Three charges in a plane, antisymmetric: a moment bootstrap for the energy, and which identities to add

Particles 1, 2 and 3 move in the xy plane with masses 1, 1 and 4 and charges −1, −1 and 4, and their centre of mass is at rest. The distances of 1 and 2 from 3 are a and b, and from each other u. Throughout, ∇² stands for Σ∇ᵢ²/mᵢ and ∇f·∇g for Σ∇ᵢf·∇ᵢg/mᵢ, summed over the moving particles. E is the lowest level with orbital angular momentum 0 whose spatial wave function is antisymmetric in 1 and 2 and even under y → −y. In units with ħ = 1, in which the Coulomb energy of unit charges at unit distance is 1,
  H = −∇²/2 + V, with V = −4/a − 4/b + 1/u.
A large variational calculation gives E ≈ −27.4230 (computed), and the continuum for this symmetry starts at −25.6. The task is to prove a lower bound without a basis set.

Use Hylleraas's coordinates s = a + b, t = a − b and u. Let p = ab, and let c = (a² + b² − u²)/(2ab) be the cosine of the angle at 3. So V = 1/u − 4s/p, and the configurations are |t| ≤ u ≤ s. The lowest state is unique and has no nodes beyond those that its symmetry forces, so it is χ times a function of s, t and u that is even in t, where χ = st. As ∇²χ = 0, ∇²(χf) = χΔf, where Δf = ∇²f + 2∇χ·∇f/χ. Then
  |∇s|² = 5/2 + c/2, |∇t|² = 5/2 − c/2, |∇u|² = 2, ∇s·∇t = 0, ∇s·∇u = s(1 − c)/u, ∇t·∇u = t(1 + c)/u, Δs = 5/s + 5s/(4p) + c/s, Δt = 5/t − 5t/(4p) − c/t, Δu = 6/u.

Let ψ be the lowest state, ⟨X⟩ the mean of X with weight |ψ|², and g = ∇ ln(ψ/χ). For any function f, ⟨f(H − E)⟩ = 0, which after integrating by parts reads
  ⟨f|g|²/2 + f(V − E) − Δf/4⟩ = 0.
For any vector field Y, integrating by parts gives
  ⟨Y·g + div Y/2⟩ = 0,
where div includes the weight |χ|², so that div(h∇v) = ∇h·∇v + hΔv. Here Y and ∇f must stay bounded near the charges, have no jumps, and grow at most like a power, so that no boundary term is left. The bootstrap keeps a few of these identities, forgets that they come from a wave function, and allows any probability distribution of the configuration and of g that satisfies them. The bound is the lowest energy of any allowed distribution. An identity that this distribution already satisfies can't improve it alone. One that it violates may not either, if other distributions tie with it. To prove a bound, add the identities with multipliers, so that f and Y become sums, and κ multiplies the virial theorem, ⟨|g|²/2 − V′/2⟩ = 0, where V′ is the derivative of V with respect to a dilation, which multiplies each term by its degree in length. Completing the square in g gives
  ⟨f(V − E) − κV′/2 − Δf/4 + div Y/2 − |Y|²/(2(f + κ))⟩ ≤ 0, provided that f ≥ 0 and f + κ ≥ 0.
So if the function in these brackets is nowhere negative with E₀ in place of E, then (E − E₀)⟨f⟩ ≥ 0, and E ≥ E₀. “Proved” means that this was verified rigorously for all configurations by Bernstein subdivision. Proved bounds are rounded down, and the gaps and their percentages come from the bounds and E as printed. Limits are for ε → 0⁺, and a vanishing probability can still add to a mean that is large there. The distributions are rounded, so they meet even the kept identities only to within about 3% of their terms.

Each round scans a list of 25 simple identities for single additions, taking each f with its matching Y. It also looks for groups, by adding all the identities up to some degree and, if they gain, dropping the least useful in turn. It sets aside additions that gain too little, are numerically doubtful, or would bring more than 8 new identities or 20 in all. Of the rest it keeps the one with the largest estimate of ln(old gap/new gap)/(n + 1), even if another has a better bound. Here n is the number of identities added, and the gap is to the computed E. Any other additions shown are picked afterwards, and only if their bounds are worse and don't nearly tie. The tests on the distributions also come afterwards, and play no part in the choice.

Start with (1) and (2):
  (1) f = 1: ⟨|g|²⟩/2 + ⟨1/u⟩ − 4⟨s/p⟩ − E = 0.
  (2) Y = ∇s: ⟨∇s·g⟩ + ⟨(5 + c)/s⟩/2 + 5⟨s/p⟩/8 = 0.
With f = 1 and Y = 6.4∇s, E ≥ −62 is proved, which leaves a gap of 35 to the computed E.
The allowed distribution with the lowest energy is about this one (computed), which no wave function has:
  probability 1 at s = 2/ε, t = 1/ε, u = 1/ε (both far away, in line on the same side of 3), with g = −6.4∇s
  probability 15ε at s = 0.5 + ε, t = 0.5, u = 0.5 (particle 2 at 3, in line on the same side of 3), with g = −6.4∇s

Round 1. Some of the candidate identities, tested on this distribution with E = −62:
  (3) Y = ∇u: ⟨∇u·g⟩ + 3⟨1/u⟩ = 0.
    Here the left side is 0 + 0 ≈ 0.00.
  (4) f = u: ⟨u|g|²⟩/2 − 3⟨1/u⟩/2 + 1 − 4⟨su/p⟩ − E⟨u⟩ = 0.
    Here the left side tends to +∞.
  (5) Y = u∇s: ⟨u∇s·g⟩ + ⟨s(1 − c)/u⟩/2 + ⟨u(5 + c)/s⟩/2 + 5⟨su/p⟩/8 = 0.
    Here the left side tends to −∞.
  (6) f = s: ⟨s|g|²⟩/2 − ⟨(5 + c)/s⟩/4 + ⟨s/u⟩ − 5⟨s/p⟩/16 − 4⟨s²/p⟩ − E⟨s⟩ = 0.
    Here the left side tends to +∞.
  (7) f = t²: ⟨t²|g|²⟩/2 + 3⟨c − 5⟩/4 + ⟨t²/u⟩ + 5⟨t²/p⟩/8 − 4⟨st²/p⟩ − E⟨t²⟩ = 0.
    Here the left side tends to +∞.
  (8) Y = t²∇s: ⟨t²∇s·g⟩ + ⟨t²(5 + c)/s⟩/2 + 5⟨st²/p⟩/8 = 0.
    Here the left side tends to −∞.
  (9) Y = s∇s: ⟨s∇s·g⟩ + 3⟨5 + c⟩/4 + 5⟨s²/p⟩/8 = 0.
    Here the left side tends to −∞.
  (10) Y = t∇t: ⟨t∇t·g⟩ + 3⟨5 − c⟩/4 − 5⟨t²/p⟩/8 = 0.
    Here the left side is 0 + 3.0 − 10.2 ≈ −7.2.
  (11) The virial theorem, from ⟨[H, G]⟩ = 0 for the generator G of dilations: ⟨|g|²⟩/2 + ⟨1/u⟩/2 − 2⟨s/p⟩ = 0.
    Here the left side is 61.4 + 0 − 60.0 ≈ 1.4.
Adding identities to those kept so far would give (computed):
  (7) and (8): no gain (meaning under about 1% of what is left to gain)
  (6) and (9): no gain
  (3), (4), (5), (6) and (10): E ≥ −29
  (11): no gain
  (3): no gain
Keep (3), (4), (5), (6) and (10). Leaving one of them out would give, for example (computed):
  (3), (4), (5) and (6) alone: no gain
  (3), (4), (5) and (10) alone: E ≥ −38
With f = 1 + 0.5s + 1.74u and Y = (6.69 + 8u)∇s − 6.5t∇t + 0.9∇u, E ≥ −28.98 is proved, which leaves a gap of 1.6.

Round 2. Some of the candidate identities:
  (12) Y = s∇u: ⟨s∇u·g⟩ + ⟨s(7 − c)/u⟩/2 = 0.
Adding identities to those kept so far would give (computed):
  (11): E ≥ −28.91
  (9): no gain
  (12): E ≥ −28.69
Keep (12). With f = 1 + 0.5s + 2.12u and Y = (6.65 + 10u)∇s − 7t∇t + (0.73 + 0.6s)∇u, E ≥ −28.71 is proved, which leaves a gap of 1.3.
One more round was tried, but did not end in a better proved bound.

With 8 identities, the gap is 3.7% of the first one, and 71% of the binding energy.